Sum-rule bounds on the frontier π polarizability of hypoxanthine

Hypoxanthine, C₅H₄N₄O, has the SMILES O=c1[nH]cnc2[nH]cnc12, whose order numbers its heavy atoms. It is held planar, with these (y, z) in Å: O1 (2.23, −1.77), C2 (1.15, −1.22), N3 (−0.06, −2.01), C4 (−1.34, −1.53), N5 (−1.66, −0.27), C6 (−0.56, 0.54), N7 (−0.56, 1.91), C8 (0.76, 2.31), N9 (1.60, 1.30), C10 (0.79, 0.18). Hydrogens lie on the outer bisectors, with N–H = 1.01 Å and C–H = 1.09 Å. Ĥ is the Coulomb Hamiltonian of 8 of its 12 valence π electrons (62 electrons in all are frozen) in 8 orbitals: π₃² π₄² π₅² π₆² of Hartree–Fock (RHF) in 6-31G, and the 4 virtual π combinations closest to the STO-3G space. Its rounded integrals define a finite-basis problem, not the continuum one. Energies are in Eh, with totals counted from E(RHF) = −484.106 Eh. The Fock levels are π₃ −0.535 (28% on O1), π₄ −0.438 (29% on N3), π₅ −0.419 (39% on N7), π₆ −0.322 (22% on C10), π₇ 0.163 (37% on C4), π₈ 0.194 (35% on C2), π₉ 0.267 (33% on C8) and π₁₀ 0.396 (27% on C10). Percentages are uncertified weights of orbitals on atoms and, below, of vectors in excitations i → a of the RHF determinant (only the largest are listed).

ψ is the lowest of 1764 ¹A′ states (in Cs). An excited state n, at ω above it, has strength s = |⟨n|Z|ψ⟩|², where Z sums the electrons' coordinates. Bound α_zz = 2Σs/ω, and likewise α_yy, in atomic units, from the sums m_k = Σsωᵏ, which are expectation values in ψ, and a sharp floor under ω. Bounds are rounded outwards. Widths are taken from the printed bounds; other table entries, intermediate steps and diagnostics use unrounded values.

Z takes ψ into 1763 excited ¹A′ states, as 29% π₆ → π₈, 22% π₅ → π₇ and 18% π₆ → π₇. The lowest (67% π₆ → π₇) has ω ≥ Δ = 0.266. Both ψ and Δ come from an untimed diagonalization, and are then verified. The sums are m₀ = 7.27023, m₁ = 2.89078, m₂ = 1.22937 and m₃ = 0.583690. Putting every ω at Δ gives Unsöld's α_zz ≤ 2m₀/Δ = 14.540/0.266 ≈ 54.7. The mean is a₁ = m₁/m₀ = 0.39762, so by convexity α_zz ≥ 14.540/0.39762 ≈ 36.5. With the variance b₁² = m₂/m₀ − a₁² ≈ 0.01100, the worst case is a 2×2 matrix with elements a₁, b₁ and a* that has one level at Δ. That needs a* = 0.266 + 0.01100/(0.39762 − 0.266) ≈ 0.35, so α_zz ≤ 14.540/(0.39762 − 0.01100/0.3495) ≈ 39.8. From m₃ the true element is a₂ ≈ 0.7891, and 14.540/(0.39762 − 0.01100/0.7891) ≈ 37.89 is a lower bound again. In general the sums through m_2k fix k Lanczos steps, and α_zz = 2m₀/(a₁ − b₁²/(a₂ − b₂²/…)). As the derivatives of 1/ω alternate in sign, this is too low when cut off after a_k (Gauss), and too high when closed by the a* that puts a pole at Δ (Radau):
k | a_k | b_k | a* | α_zz ≥ | ≤ | width/middle
1 | 0.3976 | 0.1049 | 0.3495 | 36.5 | 39.8 | 8.7%
2 | 0.7891 | 0.3316 | 0.5162 | 37.89 | 38.42 | 1.4%
3 | 1.005 | 0.5010 | 0.7795 | 38.11 | 38.26 | 0.39%
4 | 1.319 | 0.6035 | 0.9415 | 38.183 | 38.222 | 0.10%
5 | 1.527 | 0.6997 | 1.103 | 38.202 | 38.215 | 0.034%
6 | 1.712 | 0.7402 | 1.165 | 38.2085 | 38.2121 | 0.0094%

The 6 steps take 17 ms. At k = 2, Gauss puts the rounded strengths 6.839 at 0.371 and 0.431 at 0.815, and Radau 1.361 at 0.266, 5.769 at 0.413 and 0.140 at 1.023. The uncertified spectrum's main lines are 0.543 at 0.306 (50% π₆ → π₈), 1.79 at 0.364 (19% π₅ → π₇) and 2.24 at 0.381 (30% π₅ → π₇). Radau's pole at Δ gives 27% of its bound, but the real level only 8.7% of α_zz. The upper side has 39% of the unrounded slack. The oscillator strengths sum to 2m₁ = 5.78, against 8 active electrons.

Y takes ψ into 1763 excited ¹A′ states, as 20% π₆ → π₈, 19% π₆ → π₇ and 11% π₄ → π₈. The lowest (67% π₆ → π₇) has ω ≥ Δ = 0.266. Here m₀ = 7.282, so α_yy ≤ 14.56/0.266 ≈ 54.8, and then:
k | a_k | b_k | a* | α_yy ≥ | ≤ | width/middle
1 | 0.4480 | 0.1322 | 0.3621 | 32.5 | 36.5 | 12%
2 | 0.7695 | 0.3601 | 0.5843 | 34.25 | 35.01 | 2.2%
3 | 0.9431 | 0.4554 | 0.8439 | 34.65 | 34.85 | 0.58%
4 | 1.330 | 0.5542 | 0.8982 | 34.756 | 34.806 | 0.14%

By each table's last row, the difference α_zz − α_yy lies in [3.4025, 3.4561], and its sign is settled at k = 2. At a frequency ν < 0.266, 2/ω becomes 1/(ω − ν) + 1/(ω + ν). At k = 6, the ν² coefficient of α_zz lies in [289.34, 290.17], and α_zz(ν) in:
ν | k = 1 | k = 2 | k = 6
0.08 | [38.1, 42.4] | [39.70, 40.52] | [40.165, 40.177]
0.16 | [43.6, 54.1] | [46.3, 49.2] | [47.69, 47.82]
0.24 | [57.5, 138.8] | [64.4, 97.5] | [73.2, 79.5]